The transverse-field Ising model on a polyhedron of 8 triangles and 8 quadrilaterals, at Γ = 1.5

With Pauli matrices on 14 sites, H = C − Γ Σ Xᵢ and C = Σ J ZᵢZⱼ over 28 bonds:
J = 1 on the path 1–2–…–14, 1–7, 1–9, 2–5, 2–10, 3–12, 4–6, 4–12, 4–13, 5–7, 6–14, 7–9, 8–14, 9–11, 10–12, 11–14
Bound the lowest energy E₀.

Bounds are rounded outwards (lower ones down, upper ones up), and the values g(b) are rounded down before they are summed. Errors come from the printed bounds.

C is least, −20, in 2 configurations, such as {1,3,5,6,8,10,11,13} down, which frustrates 4–12, 5–6, 7–9, 10–11. So −20 − 14×1.5 = −41 ≤ E₀ ≤ −21, the energy with every X = 1. Give each site half of its bonds' energy, of size at most ½Σ|J|. Xᵢ anticommutes with that, so E₀ ≥ −4×√(1.5² + 1.5²) − 6×√(1.5² + 2²) − 4×√(1.5² + 2.5²) ≥ −35.148. That ignores frustration. Sharing out only 0.75C, and bounding the rest by C's minimum, E₀ ≥ −0.25×20 − 4×√(1.5² + 1.125²) − 6×√(1.5² + 1.5²) − 4×√(1.5² + 1.875²) ≥ −34.833.

No off-diagonal element is positive, so E₀ ≥ min Hψ/ψ over configurations, for any ψ > 0 (Barta). Take ψ = r^(C/2) with r = 0.778. If flipping site i raises C by 2bᵢ, then Hψ/ψ = Σ g(bᵢ) with g(b) = −b/2 − 1.5×0.778ᵇ, which is at least −2.928 at b = 5, −2.55 at 4, −2.207 at 3, −1.908 at 2, −1.667 at 1, −1.5 at 0, −1.429 at −1, −1.479 at −2, −1.686 at −3, −2.095 at −4, −2.763 at −5. The worst configuration at 8 of the 22 values of C:
C | configurations | down spins of the worst | Hψ/ψ
−20 | 2 | {1,3,5,6,8,10,11,13} | 2g(4) + 8g(3) + 4g(2) ≥ −30.388
−16 | 8 | {1,3,5,6,8,10,13} | 2g(4) + 6g(3) + 3g(2) + 2g(1) + g(−2) ≥ −28.879
−14 | 32 | {1,3,4,5,6,8,10,11,13} | g(5) + 2g(4) + 4g(3) + 2g(2) + 2g(1) + 2g(0) + g(−3) ≥ −28.692
−4 | 2030 | {1,3,5…11,13} | 2g(4) + 4g(3) + 4g(0) + 2g(−1) + 2g(−5) ≥ −28.312
4 | 1672 | {2,7,9} | g(4) + 3g(3) + g(1) + 2g(0) + g(−1) + 2g(−2) + g(−3) + g(−4) + 2g(−5) ≥ −27.532
10 | 480 | {2,4} | g(5) + g(4) + g(1) + g(0) + 2g(−1) + 2g(−2) + 2g(−3) + 2g(−4) + 2g(−5) ≥ −27.549
20 | 12 | {2} | g(4) + 2g(−1) + 2g(−2) + 2g(−3) + 3g(−4) + 4g(−5) ≥ −29.075
28 | 2 | {} | 4g(−3) + 6g(−4) + 4g(−5) ≥ −30.366
The other 14 values of C give at least −28.117, so Barta's bound is E₀ ≥ −30.388.

The eigenvector certifies −26.08540 ≤ E₀ ≤ −26.08539. It has mean X ≈ 0.62, and weight ≈ 0.23 on the 2 minima of C. Optimized Barta and Rayleigh bounds, with sizes counted after symmetry, and errors from that upper end relative to the 5.08539 that it gains below −21:
  log ψ ∝ C (1 parameter): −30.380 (84%) and −25.245 (17%)
  a weight per bond (6 parameters): −28.252 (43%) and −25.548 (11%)
  + ZᵢZⱼ at distance 2 (15 parameters, 0.1 s): −26.844 (15%) and −25.973 (2.2%)
  + all ZᵢZⱼ (21 parameters): −26.647 (11%) and −26.016 (1.4%)
  + any function of each bᵢ (29 parameters, 0.2 s): −26.427 (6.7%) and −26.047 (0.75%)
Minimizing ⟨H⟩ subject only to ⟨O†O⟩ ≥ 0 needs no enumeration. It gives −26.803 (14%; 67 moments) with O spanned by 1 and single Paulis, −26.803 (14%; 164 moments) with bond ZZ too and −26.197 (2.2%; 1197 moments, 2 s) with all bond strings.

The two simple lower bounds at other fields, each retuned, with wC shared out among the sites and the rest bounded by C's minimum:
Γ | w | anticommutation ≥ | r | Barta ≥ | E₀ ≤
0.25 | 0.15 | −22.50 | 0.533 | −20.63 | −20.16
1 | 0.5 | −29.89 | 0.7204 | −25.61 | −22.62
3 | 1 | −50.68 | 0.8641 | −47.80 | −44.17
10 | 1 | −142.87 | 0.9528 | −142.00 | −140.67